The mean radius and inner probability of an exciton in Haken's polaron potential, for l = 0

One particle moves in the 3D continuum with H = −½∇² + V, where V = −1/r − exp(−r/2)/(6r) − exp(−r)/(6r). Its lowest state with angular momentum l = 0 is ψ, with energy E₀. Enclose the mean radius ⟨r⟩ and the inner probability P that r < 2, using trial functions that are exp(−κr) times a polynomial of n terms. Bounds are rounded outwards. Widths are taken from the printed bounds; other table entries, intermediate steps and diagnostics use unrounded values.

The bound τ is rounded up, except where it multiplies another number. The table's energies E are rounded up too.

The exponentials are at most 1, so V ≥ −4/(3r), and the second l = 0 level is at least that Coulomb problem's, β = −2/9.

Take the radial trial function φ = (1 + r/50)g, with g = exp(−4r/3). Averages over the density g²r² are [rᵏ exp(−μr)] = (256/27)(k + 2)!/(8/3 + μ)^(k + 3). Hφ = hg, with h = 47/(150r) − 77/90 − 4r/225 + (−1/(6r) − 1/300) exp(−r/2) + (−1/(6r) − 1/300) exp(−r). The squared norm is 1 + 9/200 + 27/40000 = 41827/40000, while [(1 + r/50)h] ≈ −0.753091 and [h²] ≈ 0.543027. So E ≈ −0.72020, which before rounding leaves the variance σ² ≈ 0.00062448. By Temple and Eckart, φ's angle to ψ has tan θ ≤ τ = σ/(β − E) = 0.024990/0.49797 ≈ 0.0502.

A small angle alone does not bound an unbounded A. But expanding ⟨ψ|A|φ⟩ about either state shows that their means differ by at most τ(Δ + Δ_ψ), where Δ and Δ_ψ are the standard deviations of A in φ and ψ. For A = r, φ has ⟨A⟩ = 382005/334616 ≈ 1.142 and ⟨A²⟩ ≈ 1.7375, so Δ = 0.6590. The gap limits ψ's spread: Aψ's excited part has the energy ½⟨A′²⟩, so Δ_ψ² ≤ ⟨A′²⟩/(2(β − E)) ≤ 1.003². So ⟨A⟩ ≤ 1.142 + 0.05018×(0.6590 + 1.003) ≈ 1.23. From below, A ≥ 0 is enough (Weinhold): ⟨A⟩ ≥ ⟨ψ|A|φ⟩²/1.142 ≥ (1.142 − 0.05018×0.6590)²/(1.142(1 + τ²)) ≈ 1.073.

In φ, P = 1 − 21.682 exp(−16/3) ≈ 0.8953 = sin²(1.241). A projector's angle changes by at most θ ≤ 0.05015, so P lies in [0.862, 0.924].

Each row takes the round κ with the least τ, in a range set by a numerical estimate of ⟨r⟩, with round coefficients up to n = 2 and Ritz vectors beyond, all evaluated in exact rationals. The times leave out the search:
n | κ | ms | E | σ | τ | ⟨r⟩ in φ | in ψ | P in φ | in ψ
1 | 4/3 | 0.6 | −0.719570 | 0.0328 | 0.0661 | 1.125 | [1.03, 1.24] | 0.9008 | [0.857, 0.937]
2 | 4/3 | 1 | −0.720196 | 0.0250 | 0.0502 | 1.142 | [1.07, 1.23] | 0.8953 | [0.862, 0.924]
3 | 7/5 | 3 | −0.720631 | 0.00294 | 0.00591 | 1.172 | [1.164, 1.183] | 0.8830 | [0.8791, 0.8868]
4 | 7/5 | 5 | −0.720631 | 0.00241 | 0.00485 | 1.172 | [1.165, 1.181] | 0.8830 | [0.8798, 0.8862]
6 | 3/2 | 9 | −0.720631 | 0.000136 | 0.000274 | 1.17248 | [1.17210, 1.17295] | 0.88308 | [0.88290, 0.88327]
8 | 8/5 | 15 | −0.720631 | 1.03×10⁻⁵ | 2.06×10⁻⁵ | 1.172482 | [1.172453, 1.172517] | 0.883084 | [0.883070, 0.883098]

The last intervals are 0.0055% and 0.0032% of their middles wide. Finite differences (uncertified) give ⟨r⟩ = 1.172 and P = 0.8831, and the rest of the spectrum from −0.147, so β keeps 87% of the gap. The worked φ's true tan θ is 0.024, against 0.051. For ⟨r⟩, the true Δ_ψ is 0.686, against the last row's bound of 1.01.